Dicke model of 50 + 10 + 2 qubits

Qubits with Pauli matrices X, Y, Z form groups of N = 50, 10 and 2, and Σₛ sums over group s. They couple to an untruncated mode through q = a + a† and yₛ = ΣₛXᵢ/√Nₛ. In units of a's quantum,
H = a†a + 0.5Σ₁Zᵢ + 0.75Σ₂Zᵢ + 2Σ₃Zᵢ + 0.2qy₁ + 0.5qy₂ + 0.6qy₃.
Enclose the ground energy E over all spin sectors, and ⟨q²⟩.

Bounds are rounded outwards (lower ones down, upper ones up), and product states' energies are rounded up. Gaps come from the printed numbers.

With |A|² = A†A, a†a = |a − a†|²/4 + q²/4 − 1/2, so the commuting coordinates x = (q, y₁, y₂, y₃) have the potential xᵀKx/4, with K = [1, 0.4, 1, 1.2; 0.4, 0, 0, 0; 1, 0, 0, 0; 1.2, 0, 0, 0]. The qubits' splittings are Δ = 1, 1.5, 4. If each group were an oscillator (Holstein–Primakoff), the squared frequencies would be the eigenvalues of diag(1, 1, 1.5, 4)(K + diag(0, 1, 1.5, 4)), so z⁴ − 20.25z³ + 66.08z² − 43.11z − 6.72 = 0 and z ≈ −0.129, 1.09, 2.91, 16.4. A negative root means that ⟨X⟩ = 0 is unstable at large N, so there is no estimate. A product state with ⟨X⟩ = 0.183, 0.57, 0.573, and each mode in its best Gaussian state, gives E ≤ −36.728. Ritz's method on 1911 permutation-symmetric states about ⟨X⟩ = 0 gives E ≤ −36.948, a gain of C ≈ 0.220.

From below, subtract |A|²/4 for one operator A on each mode and each qubit, as if the ground state were a Gaussian in x.
For a: A = (a − a†) + 0.59q + 0.3y₁ + 0.61y₂ + 0.31y₃. Its commutator leaves (0.59 − 1)/2 = −0.205.
For a qubit of group 1: A = −icY + 1.01(X − y₁/√50) + (0.29q + 0.95y₁ − 0.09y₂ − 0.02y₃)/√50. Its own X has the weight 1.01 + (0.95 − 1.01)/50 = 1.0088, so c = 1/1.0088 ≈ 0.99128 makes the commutator supply 0.5Z. In the sum over the group, Σ(X − y/√N)² = N − y² and its cross terms cancel, so the group costs 50(c² + 1.01²)/4 ≤ 25.035.
For a qubit of group 2: A = −icY + 1.36(X − y₂/√10) + (0.57q − 0.08y₁ + 1.2y₂ − 0.04y₃)/√10. Its own X has the weight 1.36 + (1.2 − 1.36)/10 = 1.344, so c = 1.5/1.344 ≈ 1.1161, and the cost is 10(c² + 1.36²)/4 ≤ 7.739.
For a qubit of group 3: A = −icY + 2.23(X − y₃/√2) + (0.47q − 0.03y₁ − 0.06y₂ + 2.19y₃)/√2. Its own X has the weight 2.23 + (2.19 − 2.23)/2 = 2.21, so c = 4/2.21 ≈ 1.8100, and the cost is 2(c² + 2.23²)/4 ≤ 4.125.
Let W's rows be the linear forms in x that end each A. What is left of K is
K + diag(0, 1.01², 1.36², 2.23²) − WᵀW = [0.022, 0.0072, 0.0104, 0.0164; 0.0072, 0.0203, −0.0033, −0.0115; 0.0104, −0.0033, 0.0258, −0.0115; 0.0164, −0.0115, −0.0115, 0.0787].
That is positive semidefinite, with the nonzero pivots 0.022, 0.018, 0.018, 0.015, so E ≥ −0.205 − 25.035 − 7.739 − 4.125 = −37.104.

With more digits, and with parts of W left out:
restriction | lower bound | gap/C | time
no x in the mode's A (adiabatic) | −37.229 | 1.3 | 10 ms
W diagonal | −39.477 | 11 | 10 ms
no q in the qubits' A | −37.541 | 2.7 | 9 ms
no y in the mode's A | −37.207 | 1.2 | 10 ms
no restriction | −37.060 | 0.51 | 10 ms

Re-optimized squares give H + 0.05q² ≥ −36.751 and H − 0.05q² ≥ −38.118. Subtracting E ≤ −36.948 and dividing shows 3.94 ≤ ⟨q²⟩ ≤ 23.4 in the ground state, where a's vacuum has 1.

With one thing changed, and C taken afresh in each row:
change | product state's ⟨X⟩ | its energy | oscillator estimate | E | gap/C
mode–qubit couplings × 0.25 | 0, 0, 0 | −36.5000000 | −36.5122769 | [−36.5122697, −36.5122633] | 5.2e-4
× 0.5 | 0, 0, 0 | −36.50000 | −36.55307 | [−36.55291, −36.55277] | 0.0027
× 0.75 | 0, 0, 0 | −36.5000 | −36.6433 | [−36.6415, −36.6398] | 0.012
× 1.5 | 0.632, 0.95, 0.95 | −46.033 | unstable | [−46.268, −46.075] | 4.6
× 2 | 0.852, 0.987, 0.987 | −66.863 | unstable | [−67.024, −66.882] | 7.5
each N × 4 | 0.183, 0.57, 0.573 | −146.914 | unstable | [−147.256, −147.083] | 1.0
each N × 20 | 0.183, 0.57, 0.573 | −734.570 | unstable | [−734.915, −734.736] | 1.1